Bounds on the spin states of a linear trimer of e_g ions with four electrons

The cluster has six orbitals and four electrons, with model parameters in eV:
- ions A and C: orbitals z² and x²−y² at ε = 0; U = 3, J = 0.7
- ion B: orbitals z² and x²−y² at ε = −2; U = 3, J = 0.7
Each atom has Σ εᵢnᵢ + U Σ nᵢ↑nᵢ↓, plus Kanamori's (U − 5J/2)nᵢnⱼ − 2J Sᵢ·Sⱼ + J(c†ᵢ↑c†ᵢ↓cⱼ↓cⱼ↑ + h.c.) for each pair of its orbitals. The hopping −t Σσ (c†ᵢσ cⱼσ + h.c.) has t = 1.4 for A(z²)–B(z²) and B(z²)–C(z²); t = 0.7 for A(x²−y²)–B(x²−y²) and B(x²−y²)–C(x²−y²).

E(S) is this finite model's lowest energy with total spin S, measured from −3.1 eV, the rounded minimum without hopping. Which spin is lowest, and how much of the Hilbert space does a proof need?

Bounds are rounded outwards (lower ones down, upper ones up, after a tiny safety margin that can shift even round values). Unless stated otherwise, differences and percentages come from the printed numbers.

Write n(s) for an atom with n electrons and spin s. The atomic multiplets used below are
- A and C: 0(0) at 0; 1(1/2) at 0; 2(1) at 0.9; 2(0) at 2.3 and 3.7; 3(1/2) at 5.5
- B: 0(0) at 0; 1(1/2) at −2; 2(1) at −3.1; 2(0) at −1.7 and −0.3; 3(1/2) at −0.5; 4(0) at 3

Sort the states of spin S into classes by the multiplet on each atom, merging classes that differ by a symmetry of the bond pattern. If a state's parts have lengths xₖ, then ⟨H⟩ ≥ Σ fₖxₖ² − 2Σ τₖₗxₖxₗ, where fₖ is class k's atomic energy and τₖₗ, for l < k, is the norm of the hopping between two classes. So this comparison matrix's lowest eigenvalue bounds E(S) from below. H also conserves the parity of the electron count in each of {A(z²), B(z²), C(z²)} and {A(x²−y²), B(x²−y²), C(x²−y²)}, so each parity sector can have its own matrix, and E(S) is at least the least of their bounds. Numerically a lowest state lies in (even, even) for S = 0, 1 and 2. There the matrix has 20 classes for S = 0, 14 classes for S = 1 and four classes for S = 2, of which the table lists the main ones.

class | A B C | f | τ to earlier rows, S = 0 | τ to earlier rows, S = 1 | τ to earlier rows, S = 2 | x² at the bound, S = 0 | true weight
1 | 1(1/2) 2(1) 1(1/2) | 0 | – | – | – | 0.187 | 0.243
2 | 2(1) 2(1) 0(0) | 0.9 | – | – | – | 0.090 | 0.138
3 | 1(1/2) 2(0) 1(1/2) | 1.4 | – | – | no such state | 0.115 | 0.092
4 | 2(1) 1(1/2) 1(1/2) | 2 | 0.783 to 1, 1.57 to 2, 1.92 to 3 | 1.46 to 1, 1.57 to 2, 1.92 to 3 | 1.57 to 1, 1.57 to 2 | 0.114 | 0.126
5 | 2(0) 2(1) 0(0) | 2.3 | no such state | – | no such state | – | –
6 | 2(1) 2(0) 0(0) | 2.3 | no such state | 1.57 to 4 | no such state | – | –
7 | 1(1/2) 3(1/2) 0(0) | 2.6 | 1.92 to 1, 1.92 to 2, 1.57 to 3 | 1.74 to 1, 1.57 to 2, 1.57 to 3, 1.11 to 5, 1.11 to 6 | no such state | 0.208 | 0.233
8 | 1(1/2) 2(0) 1(1/2) | 2.8 | 1.71 to 4, 1.40 to 7 | 1.71 to 4, 1.40 to 7 | no such state | 0.056 | 0.028
9 | 2(0) 1(1/2) 1(1/2) | 3.4 | 1.92 to 1, 1.48 to 3, 1.11 to 8 | 1.57 to 1, 1.48 to 3, 1.57 to 5, 1.11 to 8 | no such state | 0.087 | 0.046
10 | 2(0) 2(0) 0(0) | 3.7 | 1.48 to 7, 1.57 to 9 | no such state | no such state | 0.026 | 0.027
11 | 2(0) 1(1/2) 1(1/2) | 4.8 | 1.36 to 1, 1.11 to 3, 0.990 to 8 | 1.23 to 1, 1.11 to 3, 0.990 to 8 | no such state | 0.034 | 0.015
12 | 2(1) 0(0) 2(1) | 4.9 | 2.21 to 4 | 2.21 to 4 | 2.21 to 4 | 0.006 | 0.007
13 | 0(0) 4(0) 0(0) | 6.1 | 3.13 to 7 | no such state | no such state | 0.018 | 0.020
14 | 3(1/2) 1(1/2) 0(0) | 6.6 | 1.92 to 2, 1.48 to 10 | 1.57 to 2, 1.11 to 5, 1.11 to 6 | no such state | 0.014 | 0.012
the rest | … | … | … | … | … | 0.045 | 0.013

With their entries unrounded, the whole matrices' lowest eigenvalues are at least −4.518, −4.332 and −1.470. Next, keep all states below a cut in f. Alone they give an upper bound. Keeping their coupling to the rest, whose own block is replaced by floors from its comparison matrix, gives a lower bound. For S = 0 the cuts keep 6, 34, 75 and 102 of 105 states. The last row is a verified diagonalization, and the others took 0.3 s in all.

method | E(0) | E(1) | E(2)
classes by charge alone | ≥ −4.599 | ≥ −4.049 | ≥ −1.807
classes by multiplet | ≥ −4.857 | ≥ −4.879 | ≥ −1.807
classes by multiplet and parity | ≥ −4.518 | ≥ −4.332 | ≥ −1.470
cut at 1 eV | [−4.518, 0.001] | [−4.332, 0.001] | [−1.470, 0.001]
cut at 3 eV | [−4.085, −2.580] | [−2.893, −2.299] | [−1.386, −1.218]
cut at 6 eV | [−3.595, −3.137] | [−2.864, −2.696] | [−1.386, −1.385]
cut at 10 eV | [−3.535, −3.528] | [−2.853, −2.852] | [−1.386, −1.385]
all states | [−3.5348, −3.5347] | [−2.8521, −2.8520] | [−1.3851, −1.3850]

For S = 0 the multiplet bound in the sector shown misses the last row's upper end by 0.9833 eV, or 28% of |E(0)|, which measures the gain from hopping. Making the true state's couplings between classes all negative accounts for 7% of the unrounded slack; that part is interference around loops of classes. Finer classes needn't help: for S = 0 and 1, splitting the charge classes by multiplet lowers the bound. The ground state is a singlet, and the triplet is 682.6 to 682.8 meV higher. Given its upper bound, the rows down to the cut at 3 eV already exclude the other spins shown.

With every hopping scaled, the bound by multiplet and parity and a numerical eigenvector give these brackets.

factor | E(0) | E(1) | E(2) | width/|E(0)|
0.25 | [−0.303, −0.243] | [−0.301, −0.196] | [−0.11580, −0.11579] | 25%
0.5 | [−1.338, −1.036] | [−1.343, −0.824] | [−0.40713, −0.40712] | 29%
1.5 | [−7.981, −6.304] | [−7.521, −5.150] | [−2.840, −2.665] | 27%
2 | [−11.530, −9.156] | [−10.766, −7.524] | [−4.298, −4.032] | 26%